Zero-range trimers of two identical ¹⁷⁴Yb bosons and one ⁴¹K atom

Two identical ¹⁷⁴Yb bosons and one ⁴¹K atom are at rest in the continuum, with orbital angular momentum L = 0. Units are such that ħ²/2m = 41/174 and 1. The ¹⁷⁴Yb–⁴¹K pairs alone have zero-range s-wave forces, which act only while the third particle's wave number q is below Λ = 1. The scattering length is a = −30, −200, −3000, ∞, 5000, 100 or 20. Enclose the trimers' energies E = −B.

Bounds and ranges are rounded outwards (lower ends down, upper ends up), with λ rounded up. Percentage excesses and successive ratios come from the printed bounds.

Counting levels. Below the dimer threshold, the number of levels under −B equals the number of eigenvalues above 1 of the Skorniakov–Ter-Martirosian kernel K(q, q′) on 0 < q < Λ (Birman–Schwinger). With k = ħ²/2m, a pair ij and its spectator l have kinetic energy κp² + νq², where κ = kᵢ + kⱼ and ν = kₗ + kᵢkⱼ/κ, and d(q) is the pair's inverse scattering amplitude. Passing a particle k from a pair κ to a pair κ′ contributes w/(π sin φ) times the Legendre function Q₀(z) = artanh(1/z), where sin φ = k/√(κκ′) and w counts the exchanges:
¹⁷⁴Yb–⁴¹K has κ = 215/174 and ν ≈ 0.4263, so d(q) = √(0.3450q² + 0.8093B) − 1/a;
w = 1 and sin φ ≈ 0.8093 give K ≈ 0.3933 Q₀[((215/174)q² + (215/174)q′² + B)/(2qq′)]/√(d(q) d(q′)).
These decimals are rounded, and everything is calculated from the unrounded κ, ν and sin φ.

Scale invariance. At B = 1/a = 0 and without the cut-off, K multiplies q^(is − 1/2) by 2w sinh(φs)/[s sin 2φ cosh(πs/2)]. At s = 0 and φ ≈ 0.94296 this becomes 2wφ/sin 2φ, which is at most λ = 1.984. It falls to 1 at s₀ ∈ [0.92112, 0.92113], so when every a is infinite there is an Efimov tower, with energy ratios tending to exp(2π/s₀) ≈ 917.1. Since Q₀ is positive and falls as B grows, Schur's test rules out levels below −B if d(q) ≥ λq√(ν/κ) for all q < Λ. Take a = 20, where the threshold is at B ≈ 0.003089. The worst q is Λ, so B ≤ κ(λΛ√(ν/κ) + 1/a)² − νΛ² ≤ 1.40.

Sharper tests. A trace of K² or K⁴ below 1 also excludes levels. For two-sided bounds, K is interpolated at n Gauss points on each of about 7 panels (more at shallower depths). Analyticity bounds the error in the Hilbert–Schmidt norm by a δ ∝ 3⁻ⁿ, and no eigenvalue moves by more. For the lowest level:
test | B ≥ | B ≤ | its excess over the best lower bound | time
Schur's test | – | 1.40 | 5150% | <0.01 s
tr K² < 1 | – | 0.0293 | 9.9% | 0.03 s
tr K⁴ < 1 | – | 0.026748 | 0.30% | 0.03 s
n = 7, δ ≈ 0.073 | 0.015 | 0.037 | 39% | 0.07 s
n = 10, δ ≈ 0.0027 | 0.0263 | 0.0270 | 1.2% | 0.06 s
n = 14, δ ≈ 3.3×10⁻⁵ | 0.026663 | 0.026672 | 0.017% | 0.06 s
n = 19, δ ≈ 1.4×10⁻⁷ | 0.02666743 | 0.02666751 | 0.00030% | 0.06 s
At that level K's largest eigenvalues in size are about 1.000, 0.244, 0.067, 0.020 and 0.007; all but the 1 are slack in the traces. As the depth below threshold shrinks, the three highest eigenvalues rise (uncertified; the trace runs over all, unrounded):
depth | first | second | third | tr K²
2 | 0.0617 | 0.00095 | 2.1×10⁻⁵ | 0.003814
0.2 | 0.4257 | 0.0463 | 0.00658 | 0.1834
0.02 | 1.046 | 0.2665 | 0.0749 | 1.171
0.002 | 1.731 | 0.6427 | 0.2329 | 3.475
0.0002 | 2.560 | 0.9897 | 0.3879 | 7.714
2×10⁻⁶ | 3.556 | 1.229 | 0.4974 | 14.45

The spectrum, with n = 19 (14 for the last column) and up to five levels. Depths are measured from the threshold.
a | threshold B | depths of the levels | any other is shallower than
−30 | 0 | [0.002086, 0.002087] | 4×10⁻¹²
−200 | 0 | [0.008461, 0.008462] | 4×10⁻¹²
−3000 | 0 | [0.009727, 0.009728]; [7.563×10⁻⁶, 7.564×10⁻⁶] | 4×10⁻¹²
∞ | 0 | [0.0098204, 0.0098206]; [1.0586×10⁻⁵, 1.0587×10⁻⁵]; [1.1543×10⁻⁸, 1.1545×10⁻⁸]; [1.2586×10⁻¹¹, 1.2588×10⁻¹¹] | 4×10⁻¹²
5000 | 4.943×10⁻⁸ | [0.009876, 0.009877]; [1.250×10⁻⁵, 1.251×10⁻⁵]; [7.493×10⁻⁸, 7.494×10⁻⁸] | 5×10⁻¹²
100 | 0.0001236 | [0.01260, 0.01261]; [0.0001011, 0.0001012] | 1×10⁻⁸
20 | 0.003089 | [0.02357, 0.02358]; [0.0001822, 0.0001823] | 3×10⁻⁷
At a = ∞ successive ratios lie in [927.5, 927.7], [916.9, 917.2] and [916.9, 917.3], against the limit of about 917.1. At a = −30, −200 and −3000 the trimer is Borromean, as no pair binds.